Moment hierarchy for a compass–Γ-type model on an eight-coordinated hexagonal net, K = −1, Γ = −0.3

Spins 1/2 with Pauli matrices σ = (X, Y, Z) sit on an infinite eight-coordinated hexagonal net. Its 3D cell has three sites (A1 to A3), and A2(0,1,0) is A2 shifted by (0,1,0) cells. Each cell's twelve bonds are equivalent, with K = −1: x-bonds A1–A2, A1–A2(0,1,0), A1–A2(0,0,2), A1–A2(0,1,2); y-bonds A1–A3(−1,0,1), A1–A3(−1,0,−1), A1–A3(0,1,1), A1–A3(0,1,−1); z-bonds A2–A3, A2–A3(−1,0,0), A2–A3(0,0,−2), A2–A3(−1,0,−2).
H = Σ K σᵞᵢσᵞⱼ + Γ Σ (σᵅᵢσᵝⱼ + σᵝᵢσᵅⱼ) counts each bond once, with Γ = −0.3. Here γ is the bond's own axis, and α and β are the other two. Bound the ground-state energy per site, e.

Bounds and proved ranges are rounded outwards (lower ends down, upper ends up). Gaps and percentages come from the printed numbers.

Let k be the mean of ⟨σᵞσᵞ⟩ over the bonds and g that of ⟨σᵅσᵝ + σᵝσᵅ⟩ over the bonds. Then e = −4k − 1.2 g. A symmetry that permutes the bonds' axes permutes X, Y and Z with them, by a rotation that includes time reversal if the permutation is odd. One bond is diagonal in Bell states, with levels 1, 1, −0.4, −1.6. Term by term, e ≥ −4 × 1.6 = −6.4000.

Any state bounds e from above. These repeat a unit along the given cell vectors, perhaps with commuting or disjoint gates on top, so that interval arithmetic can evaluate them on the infinite lattice.
optimized unit | repeated by | e ≤
three unentangled spins | (1,0,0) (0,1,0) (0,0,1) | −2.6 + 10⁻⁶
three spins with 12 commuting gates exp(−iθSᶻSᶻ), one a bond, in local axes | (1,0,0) (0,1,0) (0,0,1) | −2.7902
one 15-site cluster | (1,1,−2) (1,0,1) (0,1,2) | −2.6870
one 15-site cluster joined by three 4-site and one 3-site gate | (1,1,−3) (1,0,0) (0,1,2) | −2.7339

The matrix ⟨P†Q⟩ over any list of operators is positive semidefinite in every state. A ground state averaged over symmetries keeps its energy, so entries can be equated under translations and 24 point operations, and many vanish or coincide by spin symmetries and time reversal. Optimizing over the remaining entries, or moments, is a semidefinite program, whose dual certificate is verified in interval arithmetic. The list is centred on A1, with 1 included, and reach is the sum of an operator's sites' distances from the centre, in bonds. For example, with A1, A2, A3(−1,0,1), A2(0,1,0) as sites 0 to 3, the matrix's real part includes
P \ Q | X₀ | X₁ | X₃ | iZ₀Z₁ | iZ₀Z₃
X₀ | 1 | k | k | ⟨Y₀Z₁⟩ | ⟨Y₀Z₁⟩
X₁ | k | 1 | ⟨X₁X₃⟩ | ⟨Z₀Y₁⟩ | 0
X₃ | k | ⟨X₁X₃⟩ | 1 | 0 | ⟨Z₀Y₁⟩
iZ₀Z₁ | ⟨Y₀Z₁⟩ | ⟨Z₀Y₁⟩ | 0 | 1 | ⟨Z₁Z₃⟩
iZ₀Z₃ | ⟨Y₀Z₁⟩ | 0 | ⟨Z₀Y₁⟩ | ⟨Z₁Z₃⟩ | 1

rung | operators added (how many) | moments | e ≥ | relative gap to −2.7902 | uncertified k, g | seconds
1 | X, Y, Z to reach 1 (27); H's own bond strings to reach 1 (24) | 19 | −3.1987 | 15% | 0.55, 0.83 | <0.1
2 | X, Y, Z to reach 2 (141); H's own bond strings to reach 3 (192) | 1216 | −3.1987 | 15% | 0.55, 0.83 | 2
3 | other Pauli strings on bonds to reach 1 (48) | 1216 | −2.9814 | 6.9% | 0.55, 0.64 | 2
4 | X, Y, Z to reach 3 (441); other Pauli strings on bonds to reach 3 (384) | 2870 | −2.9016 | 4.0% | 0.54, 0.62 | 15

Starting from rung 3's −2.9814, each group of operators is either dropped or extended by one shell, and the extensions' gains were used to choose rung 4:
operators | e ≥ if dropped | next reach (how many) | moments | e ≥ if extended
X, Y, Z | −3.1988 | 3 (441) | 1429 | −2.9260
H's own bond strings | −2.9814 | not run | – | –
other Pauli strings on bonds | −3.1987 | 3 (384) | 2657 | −2.9320
Of the extensions that were run, that of X, Y, Z gains most, 0.0554 or 29% of that rung's gap.

Rung 4 raises the −6.4000 found by hand to −2.9016, with a separate certificate that isn't printed. So −2.9016 ≤ e ≤ −2.7902, which is 0.1902 to 0.3016 below the unentangled state's −2.6. Minimizing and maximizing a mean under rung 3 and e ≤ −2.7902 bounds it too.
symmetry-averaged mean | rung 4, uncertified | best trial state | proved range
k | 0.539 | 0.514 | 0.462 to 0.577
g | 0.620 | 0.611 | 0.402 to 0.783

At other values of Γ, rung 3 and a state with commuting gates, its repeating unit and angles chosen afresh for each row, give these bounds, beside the rung's uncertified means:
Γ | e ≥ | e ≤ | relative gap | k | g
−0.9 | −4.6682 | −4.2790 | 9.1% | 0.46 | 0.79
−0.7 | −4.0647 | −3.7789 | 7.6% | 0.51 | 0.72
−0.5 | −3.5064 | −3.2820 | 6.8% | 0.54 | 0.68
−0.1 | −2.4903 | −2.3067 | 8.0% | 0.57 | 0.56
0.1 | −2.4374 | −2.1825 | 12% | 0.57 | −0.36
0.5 | −3.2417 | −2.9042 | 12% | 0.51 | −0.61